Example 1. Bounds on the energy as N–H5 and N–H6 change: aminoborane, in 6-31G

Aminoborane (BH₄N, SMILES BN). Its nuclei are fixed at these points, in Å:
B 0 0 0.774
N 0 0 −0.604
H3 0 −1.025 1.341
H4 0 1.025 1.341
H5 0 0.836 −1.164
H6 0 −0.836 −1.164
We keep 12 electrons in 24 localized RHF/6-31G orbitals, and freeze 4 core electrons. They are 6 filled, 6 empty valence and 12 outer. We vary N–H5 and N–H6, and find the orbitals anew at each point.

At each point H is the Hamiltonian in those orbitals, defined by its integrals rounded to doubles, and E₀ is its lowest singlet energy, in this finite basis and not the continuum. Energies are in millihartree, measured from −81.46180 hartree. Hartree–Fock means the solution that our iterations reach, which need not be the lowest. Bounds are proved, rounding errors included, and other numbers are only computed. The bounds are rounded outwards, and the windows between them come from the printed numbers. A solve can stop short of its optimum, usually by under 0.1 millihartree, so two solves of the same program can differ slightly.

A lower bound L comes from a semidefinite program that writes H − L as a sum of squares, plus terms that vanish at this electron number and spin. The P, Q and G conditions supply the squares O†O in which O is a sum of terms a_p a_q (P), of terms a†_p a†_q (Q), or of terms a†_p a_q and a constant (G). The T2′ condition supplies (C + u)†(C + u) + (C + v)(C + v)†, whose three-body parts cancel. Here C is a sum of cubic terms a†_p a_q a_r, and u and v are sums of single annihilators. The T1 condition supplies C†C + CC† with C a sum of terms a_p a_q a_r. For a singlet, T1 and T2′ each split by the spin of C, into a doublet and a quartet part. The quartet part of T2′ has no u or v, so it is plain T2. The dual program minimizes the energy over one- and two-electron density matrices that give the vanishing terms a zero mean and no allowed square a negative one. No real state need have these relaxed density matrices. A square's mean is a quadratic form in its coefficients, so each condition says that this form's matrix has no negative eigenvalue. To write it, we normal-order the terms with respect to Hartree–Fock, and count distinct products of spin-orbital operators as orthonormal.

In the tables of lower bounds, each row adds its own conditions to P, Q and G. T2′ there means its doublet part. Some rows restrict the index triples pqr of C, but not u and v. Occupied means filled in Hartree–Fock, and outer orbitals are the empty ones beyond the valence shells. Before the bound comes the lowest eigenvalue of the added matrix at the relaxed density matrices of P, Q and G (in the last row, of T1 and the T2 quartet at those of T2′), in thousandths. A negative eigenvalue is a violation, and any above −0.05 is shown as 0. The charge is the net charge of H5 and H6, from intrinsic atomic orbitals (built on a minimal ANO-RCC basis), with each outer orbital counted on its own atom.

Upper bounds come from selected-CI trial states of up to about a million determinants. For each state we try two or more choices of orbitals and starting point, suggested by a rough solve with the whole T2′ doublet, and keep the most promising. The number in brackets after each upper bound is the state's second-order perturbation correction, which estimates how far the bound is from the truth, unless the search has missed a lower state. Where a second-order correction has too many terms to sum, we estimate it from a random sample of them. After the rough solve, each solve starts near the trial state's density matrices or from an earlier solution, so a relaxed value that hardly affects the lower bound can stay too close to the trial state's.

To gauge the correlation, we look at some of the strongest pair excitations, which move both electrons of a filled orbital i to an empty one a. Each couples to Hartree–Fock by K = (ia|ia) and lies Δ above it, so mixing in that one alone changes the energy by Δ/2 − √(Δ²/4 + K²). We also test some standard approximations, for the same H, against the bounds, and round them towards the bounds. The Hartree–Fock and coupled-cluster equations have several solutions, and we give the ones that our iterations reach. Our Hartree–Fock solution need not be the lowest, and the approximations' errors depend on it. A leading U means that the method starts from unrestricted Hartree–Fock. Such a method mixes spins, so it may describe a lower state of another spin. We seek an unrestricted Hartree–Fock solution from ten random starts, go on with the most promising, and give it wherever it converges to more than 0.1 below the restricted one. We discard a search that doesn't converge, even if it has already gone far lower.

At 1.01 Å.
Hartree–Fock gives 0.0.
Pair excitations: σ(N–H5) → σ*(N–H5) has K = 172 and Δ = 1908, which give −15.4; σ(B–H4) → σ*(B–H4) has K = 141 and Δ = 1680, which give −11.8.
Approximations: MP2 −165.2, CCSD −187.0, CCSD(T) −190.7.
The trial state has the natural occupations …, 1.97, 1.95, 0.04, 0.02, … and the charge 0.46, and gives E₀ ≤ −190.9 (−0.45).
conditions | T2′ triples | lowest eigenvalue | E₀ ≥ | window | relaxed charge
P, Q and G alone | 0 | – | −240.6 | 49.7 | 0.44
T2′ with at least one index occupied | 7992 | −27.4 | −194.2 | 3.3 | 0.46
T2′ in full | 13824 | −27.6 | −192.7 | 1.8 | 0.46
T2′, T1 and the T2 quartet | – | 0 | −192.7 | 1.8 | 0.46
Too high: MP2 by at least 25.7, CCSD by at least 3.9 and CCSD(T) by at least 0.2.

At 1.20 Å, where the nuclei that differ from the full geometry above are at H5 0 0.997 −1.271; H6 0 −0.997 −1.271.
Hartree–Fock gives 53.4.
Pair excitations: σ(N–H6) → σ*(N–H6) has K = 175 and Δ = 1389, which give −21.7; σ(B–H4) → σ*(B–H4) has K = 141 and Δ = 1684, which give −11.7.
Approximations: MP2 −125.1, CCSD −148.6, CCSD(T) −153.4.
The trial state has the natural occupations …, 1.95, 1.95, 0.04, 0.04, … and the charge 0.39, and gives E₀ ≤ −153.6 (−0.56).
conditions | T2′ triples | lowest eigenvalue | E₀ ≥ | window | relaxed charge
P, Q and G alone | 0 | – | −207.2 | 53.6 | 0.37
T2′ with at least one index occupied | 7992 | −29.9 | −157.6 | 4.0 | 0.39
T2′ in full | 13824 | −30.2 | −155.8 | 2.2 | 0.39
T2′, T1 and the T2 quartet | – | −0.1 | −155.8 | 2.2 | 0.39
Too high: MP2 by at least 28.5, CCSD by at least 5.0 and CCSD(T) by at least 0.2.

At 1.40 Å, where the nuclei that differ from the full geometry above are at H5 0 1.163 −1.382; H6 0 −1.163 −1.382.
Hartree–Fock gives 148.2.
Pair excitations: σ(N–H6) → σ*(N–H6) has K = 176 and Δ = 1012, which give −29.7; σ(B–H3) → σ*(B–H3) has K = 140 and Δ = 1688, which give −11.5.
Approximations: MP2 −45.0, CCSD −71.7, CCSD(T) −78.1.
The trial state has the natural occupations …, 1.94, 1.92, 0.07, 0.06, … and the charge 0.33, and gives E₀ ≤ −78.4 (−0.69).
conditions | T2′ triples | lowest eigenvalue | E₀ ≥ | window | relaxed charge
P, Q and G alone | 0 | – | −137.0 | 58.6 | 0.30
T2′ with at least one index occupied | 7992 | −33.5 | −83.7 | 5.3 | 0.32
T2′ in full | 13824 | −34.1 | −81.2 | 2.8 | 0.33
T2′, T1 and the T2 quartet | – | −0.1 | −81.2 | 2.8 | 0.33
Too high: MP2 by at least 33.4, CCSD by at least 6.7 and CCSD(T) by at least 0.3.

At 1.70 Å, where the nuclei that differ from the full geometry above are at H5 0 1.413 −1.549; H6 0 −1.413 −1.549.
Hartree–Fock gives 289.5, and unrestricted 261.8 with ⟨S²⟩ = 0.90.
Pair excitations: σ(H5–N–H6) → σ*(N–H6) has K = 112 and Δ = 684, which give −17.9; σ(B–H3) → σ*(B–H3) has K = 140 and Δ = 1691, which give −11.5.
Approximations: MP2 72.6, CCSD 37.7, CCSD(T) 26.9, UMP2 108.2, UCCSD 38.6, UCCSD(T) 28.5.
The trial state has the natural occupations …, 1.88, 1.82, 0.17, 0.13, … and the charge 0.23, and gives E₀ ≤ 25.9 (−0.85).
conditions | T2′ triples | lowest eigenvalue | E₀ ≥ | window | relaxed charge
P, Q and G alone | 0 | – | −41.8 | 67.7 | 0.19
T2′ with at least one index occupied | 7992 | −41.6 | 17.7 | 8.2 | 0.22
T2′ in full | 13824 | −44.5 | 21.7 | 4.2 | 0.22
T2′, T1 and the T2 quartet | – | −0.3 | 21.7 | 4.2 | 0.22
Too high: MP2 by at least 46.7, CCSD by at least 11.8, CCSD(T) by at least 1.0, UMP2 by at least 82.3, UCCSD by at least 12.7 and UCCSD(T) by at least 2.6.

At 2.05 Å, where the nuclei that differ from the full geometry above are at H5 0 1.703 −1.745; H6 0 −1.703 −1.745.
Hartree–Fock gives 417.1, and unrestricted 297.3 with ⟨S²⟩ = 1.33.
Pair excitations: σ(H5–N–H6) → σ*(H5–N–H6) has K = 125 and Δ = 262, which give −50.1; σ(H5–N–H6) → σ*′(H5–N–H6) has K = 118 and Δ = 638, which give −21.1.
Approximations: MP2 178.1, CCSD 124.4, CCSD(T) 104.6, UMP2 165.9, UCCSD 121.2, UCCSD(T) 111.8.
The trial state has the natural occupations …, 1.79, 1.58, 0.42, 0.22, … and the charge 0.11, and gives E₀ ≤ 102.5 (−1.1).
conditions | T2′ triples | lowest eigenvalue | E₀ ≥ | window | relaxed charge
P, Q and G alone | 0 | – | 25.8 | 76.7 | 0.07
T2′ with at least one index occupied | 7992 | −58.8 | 90.1 | 12.4 | 0.10
T2′ in full | 13824 | −65.2 | 96.1 | 6.4 | 0.10
T2′, T1 and the T2 quartet | – | −1.6 | 96.6 | 5.9 | 0.10
Too high: MP2 by at least 75.6, CCSD by at least 21.9, CCSD(T) by at least 2.1, UMP2 by at least 63.4, UCCSD by at least 18.7 and UCCSD(T) by at least 9.3.

At 2.50 Å, where the nuclei that differ from the full geometry above are at H5 0 2.077 −1.995; H6 0 −2.077 −1.995.
Hartree–Fock gives 509.3, and unrestricted 300.1 with ⟨S²⟩ = 1.69.
Pair excitations: σ(H5–N–H6) → s(H5) + s(H6) has K = 196 and Δ = 114, which give −147.1; σ(B–H4) → σ*(B–H4) has K = 139 and Δ = 1670, which give −11.5.
Approximations: MP2 234.7, CCSD 146.6, CCSD(T) 126.7, UMP2 182.5, UCCSD 142.6, UCCSD(T) 136.6.
The trial state has the natural occupations …, 1.90, 1.11, 0.89, 0.14, … and the charge 0.02, and gives E₀ ≤ 134.0 (−0.66).
conditions | T2′ triples | lowest eigenvalue | E₀ ≥ | window | relaxed charge
P, Q and G alone | 0 | – | 60.8 | 73.2 | 0.01
T2′ with at least one index occupied | 7992 | −58.1 | 121.9 | 12.1 | 0.01
T2′ in full | 13824 | −61.0 | 127.8 | 6.2 | 0.01
T2′, T1 and the T2 quartet | – | −3.7 | 128.6 | 5.4 | 0.01
Too low: CCSD(T) by at least 1.9. Too high: MP2 by at least 100.7, CCSD by at least 12.6, UMP2 by at least 48.5, UCCSD by at least 8.6 and UCCSD(T) by at least 2.6.

The best bounds put the energy relative to 1.01 Å in these intervals.
point | at least | at most
1.20 Å | 35.1 | 39.1
1.40 Å | 109.7 | 114.3
1.70 Å | 212.6 | 218.6
2.05 Å | 287.5 | 295.2
2.50 Å | 319.5 | 326.7
They prove that 1.01 Å is the lowest of these points.

Example 2. Bounds on the energy as the angle out of plane at B changes: aminoborane with the three bonds at B in one plane, in 6-31G

The definitions and methods carry over from above, with every symbol now referring to this example.

Aminoborane (BH₄N, SMILES BN), with the three bonds at B in one plane. Its nuclei are fixed at these points, in Å:
B 0.771 −0.066 0
N −0.601 0.052 0
H3 1.336 −0.115 −1.025
H4 1.336 −0.115 1.025
H5 −1.159 0.099 0.836
H6 −1.159 0.099 −0.836
We keep 12 electrons in 24 localized RHF/6-31G orbitals, and freeze 4 core electrons. They are 6 filled, 6 empty valence and 12 outer. We vary the angle out of plane at B, and find the orbitals anew at each point.

Energies are in millihartree, measured from −81.46177 hartree.

Our Hartree–Fock solution need not be the lowest, and the approximations' errors depend on it.

At 0°.
Hartree–Fock gives 0.0.
Pair excitations: σ(N–H6) → σ*(N–H6) has K = 172 and Δ = 1908, which give −15.4; σ(B–H3) → σ*(B–H3) has K = 141 and Δ = 1680, which give −11.8.
Approximations: MP2 −165.1, CCSD −187.0, CCSD(T) −190.7.
The trial state has the natural occupations …, 1.97, 1.96, 0.04, 0.02, …, and gives E₀ ≤ −190.9 (−0.49).
conditions | T2′ triples | lowest eigenvalue | E₀ ≥ | window
P, Q and G alone | 0 | – | −240.6 | 49.7
T2′ with p empty and q and r occupied, or the reverse | 2592 | −15.0 | −217.3 | 26.4
T2′ with p occupied | 3456 | −23.4 | −214.0 | 23.1
T2′ with no outer index | 1728 | −20.4 | −224.1 | 33.2
T2′ in full | 13824 | −27.6 | −192.7 | 1.8
T2′, T1 and the T2 quartet | – | 0 | −192.7 | 1.8
Too high: MP2 by at least 25.8, CCSD by at least 3.9 and CCSD(T) by at least 0.2.

At 8°, where the nuclei that differ from the full geometry above are at H3 1.282 −0.35 −1.015; H4 1.282 −0.35 1.015.
Hartree–Fock gives 7.6.
Pair excitations: σ(N–H5) → σ*(N–H5) has K = 172 and Δ = 1908, which give −15.4; σ(B–H4) → σ*(B–H4) has K = 141 and Δ = 1670, which give −11.8.
Approximations: MP2 −158.5, CCSD −180.6, CCSD(T) −184.4.
The trial state has the natural occupations …, 1.97, 1.95, 0.04, 0.02, …, and gives E₀ ≤ −184.4 (−0.55).
conditions | T2′ triples | lowest eigenvalue | E₀ ≥ | window
P, Q and G alone | 0 | – | −234.6 | 50.2
T2′ with p empty and q and r occupied, or the reverse | 2592 | −14.7 | −211.3 | 26.9
T2′ with p occupied | 3456 | −23.1 | −208.3 | 23.9
T2′ with no outer index | 1728 | −19.9 | −218.2 | 33.8
T2′ in full | 13824 | −27.3 | −186.3 | 1.9
T2′, T1 and the T2 quartet | – | 0 | −186.3 | 1.9
Too high: MP2 by at least 25.9 and CCSD by at least 3.8. Between the bounds or within 0.1 of them: CCSD(T).

At 16°, where the nuclei that differ from the full geometry above are at H3 1.164 −0.563 −0.986; H4 1.164 −0.563 0.986.
Hartree–Fock gives 30.9.
Pair excitations: σ(N–H6) → σ*(N–H6) has K = 172 and Δ = 1909, which give −15.4; σ(B–H3) → σ*(B–H3) has K = 142 and Δ = 1641, which give −12.2.
Approximations: MP2 −138.0, CCSD −160.8, CCSD(T) −164.9.
The trial state has the natural occupations …, 1.97, 1.95, 0.05, 0.02, …, and gives E₀ ≤ −164.9 (−0.60).
conditions | T2′ triples | lowest eigenvalue | E₀ ≥ | window
P, Q and G alone | 0 | – | −215.8 | 50.9
T2′ with p empty and q and r occupied, or the reverse | 2592 | −14.4 | −193.0 | 28.1
T2′ with p occupied | 3456 | −22.5 | −190.4 | 25.5
T2′ with no outer index | 1728 | −19.1 | −199.7 | 34.8
T2′ in full | 13824 | −26.9 | −166.9 | 2.0
T2′, T1 and the T2 quartet | – | 0 | −166.9 | 2.0
Too high: MP2 by at least 26.9 and CCSD by at least 4.1. Between the bounds or within 0.1 of them: CCSD(T).

At 24°, where the nuclei that differ from the full geometry above are at H3 0.994 −0.733 −0.937; H4 0.994 −0.733 0.937.
Hartree–Fock gives 70.4.
Pair excitations: σ(N–H5) → σ*(N–H5) has K = 172 and Δ = 1910, which give −15.4; σ(B–H4) → σ*(B–H4) has K = 143 and Δ = 1600, which give −12.7.
Approximations: MP2 −103.3, CCSD −127.1, CCSD(T) −131.7.
The trial state has the natural occupations …, 1.96, 1.94, 0.06, 0.03, …, and gives E₀ ≤ −131.6 (−0.66).
conditions | T2′ triples | lowest eigenvalue | E₀ ≥ | window
P, Q and G alone | 0 | – | −183.8 | 52.2
T2′ with p empty and q and r occupied, or the reverse | 2592 | −14.2 | −161.4 | 29.8
T2′ with p occupied | 3456 | −22.0 | −159.2 | 27.6
T2′ with no outer index | 1728 | −18.7 | −167.7 | 36.1
T2′ in full | 13824 | −26.8 | −133.9 | 2.3
T2′, T1 and the T2 quartet | – | 0 | −133.9 | 2.3
Too high: MP2 by at least 28.3 and CCSD by at least 4.5. Between the bounds or within 0.1 of them: CCSD(T).

At 32°, where the nuclei that differ from the full geometry above are at H3 0.783 −0.851 −0.869; H4 0.783 −0.851 0.869.
Hartree–Fock gives 128.8.
Pair excitations: σ(N–H5) → σ*(N–H5) has K = 172 and Δ = 1911, which give −15.4; σ(B–H3) → σ*(B–H3) has K = 146 and Δ = 1538, which give −13.7.
Approximations: MP2 −51.9, CCSD −77.0, CCSD(T) −82.4.
The trial state has the natural occupations …, 1.96, 1.92, 0.08, 0.03, …, and gives E₀ ≤ −82.3 (−0.78).
conditions | T2′ triples | lowest eigenvalue | E₀ ≥ | window
P, Q and G alone | 0 | – | −136.5 | 54.2
T2′ with p empty and q and r occupied, or the reverse | 2592 | −14.4 | −114.4 | 32.1
T2′ with p occupied | 3456 | −22.2 | −112.2 | 29.9
T2′ with no outer index | 1728 | −18.9 | −119.9 | 37.6
T2′ in full | 13824 | −27.6 | −84.9 | 2.6
T2′, T1 and the T2 quartet | – | −0.1 | −84.9 | 2.6
Too high: MP2 by at least 30.4 and CCSD by at least 5.3. Between the bounds or within 0.1 of them: CCSD(T).

At 40°, where the nuclei that differ from the full geometry above are at H3 0.547 −0.905 −0.785; H4 0.547 −0.905 0.785.
Hartree–Fock gives 209.5, and unrestricted 208.4 with ⟨S²⟩ = 0.24.
Pair excitations: σ(N–H6) → σ*(N–H6) has K = 172 and Δ = 1914, which give −15.3; σ(B–H4) → σ*(B–H4) has K = 149 and Δ = 1429, which give −15.4.
Approximations: MP2 18.5, CCSD −7.6, CCSD(T) −14.2, UMP2 27.6, UCCSD −7.1, UCCSD(T) −13.5.
The trial state has the natural occupations …, 1.95, 1.89, 0.11, 0.03, …, and gives E₀ ≤ −14.0 (−1.0).
conditions | T2′ triples | lowest eigenvalue | E₀ ≥ | window
P, Q and G alone | 0 | – | −72.1 | 58.1
T2′ with p empty and q and r occupied, or the reverse | 2592 | −14.8 | −49.8 | 35.8
T2′ with p occupied | 3456 | −23.8 | −46.8 | 32.8
T2′ with no outer index | 1728 | −19.5 | −54.4 | 40.4
T2′ in full | 13824 | −29.5 | −17.0 | 3.0
T2′, T1 and the T2 quartet | – | −0.1 | −17.0 | 3.0
Too high: MP2 by at least 32.5, CCSD by at least 6.4, UMP2 by at least 41.6, UCCSD by at least 6.9 and UCCSD(T) by at least 0.5. Between the bounds or within 0.1 of them: CCSD(T).

The best bounds put the energy relative to 0° in these intervals.
point | at least | at most
8° | 4.6 | 8.3
16° | 24.0 | 27.8
24° | 57.0 | 61.1
32° | 106.0 | 110.4
40° | 173.9 | 178.7
They prove that 0° is the lowest of these points.